A moment bootstrap for the spinless t–V model on the triangular lattice at n = 3/4

Spinless fermions move on an infinite two-dimensional lattice. The bond vectors, in the lattice basis, are (1,0), (0,1), (1,1). Each site has six bonds.

  H = Σ_bonds [−t T_ij + V n_i n_j],

with T_ij = c†_i c_j + h.c. and n_i = c†_i c_i. Here t = 1 and V = 3. There are n = 3/4 fermions per site, and e is the ground-state energy per site. Which families of operators raise the lower bound on e most?

Bounds on e are rounded outwards (lower ones down, upper ones up), and a tiny safety margin can shift even round values. Gaps and percentages come from the rounded bounds.

For any operators O_a, the matrix ⟨O_a† O_b⟩ is positive semidefinite. The expectation values (moments) of a ground state averaged over the symmetries of H obey this. So the least energy of all symmetric moments that do, and that have the given density, is a lower bound, which a sum of squares certifies. Sites are named by position, so 10 is the site at (1,0). The equation of motion
  [c(11), H] = −[c(00) + c(01) + c(10) + c(12) + c(21) + c(22)] + 3 [n(00) + n(01) + n(10) + n(12) + n(21) + n(22)] c(11)
suggests which O to try.

Positive density matrices on single bonds, kept throughout, give e ≥ 2.9999. At that optimum the amplitudes g = ⟨c†_i c_j⟩ around a site have Σg² = 6 × 0.250² ≈ 0.375, above Pauli's limit ⟨n⟩(1 − ⟨n⟩) = 0.750 × 0.250 ≈ 0.188. Operators are taken from windows: those of radius 0 to 3, counted in bonds, around the sites 00 01 hold 2, 10, 24 and 44 sites. Taking as O every c_i and c†_i in the largest window gives 3.8761. With windows of radius 0, 1, 2 and 3 this bound is 2.9999, 3.8161, 3.8637 and 3.8761.

Upper bounds come from trial states. Uncorrelated sites, filled at random, have energy 5.0625. A Hartree–Fock state in a tripled cell (densities that differ by up to 0.57 on equivalent sites) gives e ≤ 4.2204. Separate strips holding 8/9 of the bonds, in matrix-product states of bond dimension 50, give e ≤ 4.2402. A gap is the distance from a lower bound to 4.2204, relative to the energy 5.0625 − 4.2204 = 0.8421 gained over the uncorrelated sites.

Each round now tries every remaining family and keeps the best. One-site operators fill the window of radius 3, and the others that of radius 2, which has 55 bonds. Here a pair i, j is a bond; a triple i, j, k is any three connected sites; l is two bonds from i; ñ_i = n_i − ½. Adjoints are included. The 7-site ρ is the density matrix of the sites 00 01 10 11 12 21 22. A ground state also has ⟨[H, O]⟩ = 0, which is tried for number-conserving O of low degree whose equation needs no new moments. Trials above a size limit were skipped. Each entry is the rise of the rounded lower bound, in percent of the distance 0.3443 from 3.8761 to the upper bound, and 0 stands for anything under 0.05.
family | new moments at first | round 1 | round 2 | round 3 | round 4
{n_i, c†_i c_j} | 127 | 5.7 | 4.1 | 0.5 | kept
c_i c_j | 41 | 6.2 | 0 | 0 | 0
ñ_i c_j | 192 | 38.5 | kept | kept | kept
c_i c_j c_k | 356 | 0 | 0 | 0.1 | 0.1
c†_i c_l | 185 | 0 | 0 | 0 | not tried
c_i c_l | 98 | 0 | 0 | 0 | 0
7-site ρ | 190 | 35.1 | 9.4 | kept | kept
⟨[H, O]⟩ = 0 | 0 | no equations | no equations | no equations | 0.8
Once {n_i, c†_i c_j} is in, the gain from ⟨[H, O]⟩ = 0 grows from 0% to 0.8%. Most of what 7-site ρ offered in round 1 is also supplied by ñ_i c_j. Most of what c_i c_j offered in round 1 is also supplied by ñ_i c_j.

In the ladder each row adds to those above it. The last columns are some uncertified means at one optimum. Sums and limits use their unrounded values.
added | moments | largest matrix | seconds for this solve alone | lower bound | gap | T_ij | n_i n_j | Σg² | Pauli's limit
bonds only | 3 | 2 | <0.1 | 2.9999 | 145% | 0.500 | 0.500 | 0.375 | 0.188
c_i | 21 | 44 | <0.1 | 3.8761 | 41% | 0.208 | 0.500 | 0.065 | 0.188
ñ_i c_j | 213 | 154 | 2 | 4.0086 | 25% | 0.178 | 0.505 | 0.047 | 0.188
7-site ρ | 379 | 154 | 3 | 4.0408 | 21% | 0.170 | 0.506 | 0.043 | 0.188
{n_i, c†_i c_j} | 491 | 155 | 4 | 4.0426 | 21% | 0.169 | 0.505 | 0.043 | 0.188
⟨[H, O]⟩ = 0 | 491 | 155 | 3 | 4.0452 | 21% | 0.171 | 0.507 | 0.044 | 0.188
all the others at once | 1320 | 313 | 22 | 4.0584 | 19% | 0.165 | 0.506 | 0.041 | 0.188

From the bound 4.0452 after round 4, leaving out ñ_i c_j costs 0.0263; c_i costs 0.0242; 7-site ρ costs 0.0226; {n_i, c†_i c_j} costs 0.0044; ⟨[H, O]⟩ = 0 costs 0.0026.

The gap 0.1620 of the best bound splits among the terms of H by the difference of their uncertified means:
term | coefficient per site | mean in the bound | in the best trial state | part of the gap
T_ij | −3 | 0.1648 | 0.1415 | 0.070
n_i n_j | 9 | 0.5059 | 0.5161 | 0.092

Result: 4.0584 ≤ e ≤ 4.2204, a gap of 19%.